Delsarte–Yudin bounds for 20 pure states on ℂP³ with the flat-topped repulsion exp(−(r/0.8)⁸)

N = 20 pure states of a system with 4 levels act as classical particles. Unit vectors x and y have the distance r = √(1 − |⟨x,y⟩|²). The energy E sums exp(−(r/0.8)⁸) over all 190 pairs, and E₀ is its minimum. Particles may coincide.

Bounds are rounded outwards (lower ones down, upper ones up). Gaps and the slack on the trial come from the printed bounds.

Write exp(−(r/0.8)⁸) as f(t), with t = |⟨x,y⟩|². The zonal polynomials of ℂP³ are P₁ = (4t − 1)/3, P₂ = (15t² − 10t + 1)/6, P₃ = (56t³ − 63t² + 18t − 1)/10, P₄ = (210t⁴ − 336t³ + 168t² − 28t + 1)/15, P₅ = (792t⁵ − 1650t⁴ + 1200t³ − 360t² + 40t − 1)/21, … By the addition theorem, each structure factor S_k = 1 + (1/10) Σ_pairs P_k(t) is a sum of squares. For h = Σ c_k P_k,
E = 200 c₀ − 10 h(1) + Σ_pairs (f − h) + 10 Σ_(k≥1) c_k S_k,
so E₀ ≥ 200 c₀ − 10 h(1) if h ≤ f and c₁, c₂, … ≥ 0. Numerically f = 0.241 + 1.10 P₁ + 0.328 P₂ − 1.00 P₃ − 0.00867 P₄ + 0.572 P₅ − 0.145 P₆ + … The negative P₃ term rules out h = f.

Linear programs find h, and interval arithmetic proves h ≤ f. The dual optimum (uncertified) gives a particle w partners at each contact point t, and its first negative S_k shows the least degree worth trying next.
degree | t (w) with w ≥ 0.01 | f(t) | lower bound | next S_k ≤ −0.002 (k ≤ 14) | seconds
1 | 0.209 (19), 1 (0.04) | 0.097, 1 | 18.754 | S₂ = −0.33 | 0.04
2 | 0.2 (18.8), 1 (0.25) | 0.087, 1 | 18.819 | – | 0.04

The best of 300 descents puts the particles on 16 sites, to within r = 0.02: 4 sites holding 2 and 12 sites holding 1. Between sites t runs from 0.152 to 0.247. Its S_k start 0.063, 0.23, 2.4, 1.1, 1.3, 1.6. Its verified energy gives 18.819 ≤ E₀ ≤ 19.723. Relative to the upper bound, the gap is 4.9% at degree 1 and 4.6% at 2.

A short certificate is exactly
h = 0.1437 + 0.856 P₁,
with h ≤ f proved on 10 subintervals. It has h(1) = 0.9997 against f(1) = 1, so E₀ ≥ 18.743. Its slack on the trial is 0.980. From unrounded values, S₁ supplies 54.7% of that. The table shares out the rest, assigning the trial's pairs to the nearest local minimum of f − h.
t | P₁ | f | h | pairs | share of slack
0.209 | −0.055 | 0.0970 | 0.0969 | 186 | 45.2%
1 | 1 | 1.0000 | 0.9997 | 4 | 0.1%

The same h gives E₀ ≥ 0.07185N² − 0.49985N for every N.
N | lower | trial's sites × occupancy | upper
18 | 14.282 | 2×2 + 14×1 | 14.897
19 | 16.44 | 5×2 + 9×1 | 17.57
20 | 18.743 | 4×2 + 12×1 | 19.723
21 | 21.18 | 5×2 + 11×1 | 22.29
22 | 23.77 | 8×2 + 6×1 | 24.89

Must particles come close? If all pairs have r ≥ r₀, h ≤ f is only needed there, and degree 14 gives E ≥ 19.165 for r₀ = 0.3, E ≥ 19.562 for r₀ = 0.4 and E ≥ 20.293 for r₀ = 0.5. The last exceeds the upper bound, so every ground state has a pair with r < 0.5.